A sum of squares for a compass model on an infinite chain of period three

Each site has a spin ½ with Pauli matrices X, Y, Z, and a string is a product of these. H is the sum of h over all shifts of the site numbers by multiples of 3. Enclose the ground-state energy per cell, e₀, for
  (a) h = Y₁Y₂ + 3X₂X₃ + Z₃Z₄
  (b) h = −3X₁X₂ − Y₂Y₃ − 3Z₃Z₄

Bounds are rounded outwards (lower ones down, upper ones up). Unless stated otherwise, percentages come from the rounded numbers as printed.

(a) Giving each term its own lowest eigenvalue, e₀ ≥ −5. The aim is to write the energy as a constant plus squares A†A, whose means cannot be negative. H is unchanged by shifts. Average the ground state over them, and write ≃ between operators that then have equal means. In A†A, two strings with real coefficients leave a cross term only if they commute, and a relative factor i reverses that. Take
  A₁ = 3 + 7Z₃Z₄ − 4iY₁Z₂X₃ − 3iZ₃X₄Y₅
    A₁†A₁ = 83 + 42Z₃Z₄ + 56Y₁Z₂Y₃Z₄ + 42Y₄Y₅ ≃ 83 + 42Z₃Z₄ + 56Y₁Z₂Y₃Z₄ + 42Y₁Y₂
  A₂ = 7X₂ + 7X₃ + 2iY₁Z₂ − 2iY₃Z₄
    A₂†A₂ = 106 + 98X₂X₃ + 28Y₁Y₂ + 28Z₃Z₄ − 8Y₁Z₂Y₃Z₄
Let W = A₁†A₁ + 7A₂†A₂, and compare it with the energy term by term:
operator | coefficient in W | in 240h
Y₁Y₂ | 42 + 7·28 = 238 | 240
X₂X₃ | 7·98 = 686 | 720
Z₃Z₄ | 42 + 7·28 = 238 | 240
Y₁Z₂Y₃Z₄ | 56 + 7·(−8) = 0 | 0
1 | 83 + 7·106 = 825 | 0
So 240h ≃ W − 825 + 2Y₁Y₂ + 34X₂X₃ + 2Z₃Z₄. As ⟨W⟩ ≥ 0 and no string's mean exceeds 1 in size, e₀ ≥ (−825 − 2 − 34 − 2)/240 = −863/240 ≥ −3.5959.

For an upper bound, take the state (unnormalized, with Z = 1 on ↑), repeated every three sites:
  3|↑↑↑⟩ − |↑↓↑⟩ − |↑↓↓⟩ + 2|↓↑↑⟩ − 5|↓↑↓⟩ + 7|↓↓↑⟩ − 2|↓↓↓⟩ on sites 1, 2 and 3, with ⟨Z₁⟩ = −71/93, ⟨Z₃⟩ = 11/31, ⟨Y₁Y₂⟩ = −12/31, ⟨X₂X₃⟩ = −28/31
A term's mean is the product of its parts' means in the blocks. This gives ⟨h⟩ = −12/31 + 3·(−28/31) + (11/31)·(−71/93) = −9709/2883 ≤ −3.3676.

Hence −3.5959 ≤ e₀ ≤ −3.3676, a gap of 6.8% of the trial energy's depth below the spectrum's mean (at 0). A ring of 12 sites gives −3.495 (uncertified). Of the unrounded lower bound's slack in that ring, in shares rounded to add up, the squares in turn hold 68%, 5%, and the leftover terms 27%.

(b) Term by term, e₀ ≥ −7. Average as before. Take
  A₁ = 5 − 9Y₂Y₃ − 6iX₁Z₂Y₃ − 4iZ₃Y₄X₅
    A₁†A₁ = 158 − 90Y₂Y₃ − 108X₁X₂ − 72Y₂X₃Y₄X₅
  A₂ = 5Z₃ − 6Z₄ + iY₂X₃ + 4iY₄X₅
    A₂†A₂ = 78 − 60Z₃Z₄ − 10Y₂Y₃ − 48X₄X₅ + 8Y₂X₃Y₄X₅ ≃ 78 − 60Z₃Z₄ − 10Y₂Y₃ − 48X₁X₂ + 8Y₂X₃Y₄X₅
Let W = A₁†A₁ + 9A₂†A₂:
operator | in W | in 180h
X₁X₂ | −108 + 9·(−48) = −540 | −540
Y₂Y₃ | −90 + 9·(−10) = −180 | −180
Z₃Z₄ | 9·(−60) = −540 | −540
Y₂X₃Y₄X₅ | −72 + 9·8 = 0 | 0
1 | 158 + 9·78 = 860 | 0
So 180h ≃ W − 860. As ⟨W⟩ ≥ 0, e₀ ≥ −43/9 ≥ −4.7778.

For an upper bound, take these blocks side by side, repeated every six sites:
  |↑↑⟩ − 7|↑↓⟩ − |↓↑⟩ − 7|↓↓⟩ on sites 2 and 3, with ⟨X₂⟩ = 24/25, ⟨Z₃⟩ = −24/25, ⟨Y₂Y₃⟩ = 7/25
  |↑↑⟩ + i|↑↓⟩ + 3i|↓↑⟩ + 3|↓↓⟩ on sites 4 and 5, with ⟨Z₄⟩ = ⟨Y₅⟩ = −4/5, ⟨X₄X₅⟩ = 3/5
  2i|↑↑⟩ + i|↑↓⟩ + |↓↑⟩ + 2|↓↓⟩ on sites 6 and 7, with ⟨Y₆⟩ = −4/5, ⟨X₇⟩ = 4/5, ⟨Z₆Z₇⟩ = 3/5
The terms of h and of its shift by 3 give e₀ ≤ [−3·(4/5)·(24/25) − 7/25 − 3·(−24/25)·(−4/5) − 3·(3/5) − (−4/5)·(−4/5) − 3·(3/5)]/2 = −4.564.

Hence −4.7778 ≤ e₀ ≤ −4.564, a gap of 4.7% of the trial energy's depth below the spectrum's mean (at 0). A ring of 12 sites gives −4.662. The squares hold 81%, 19%.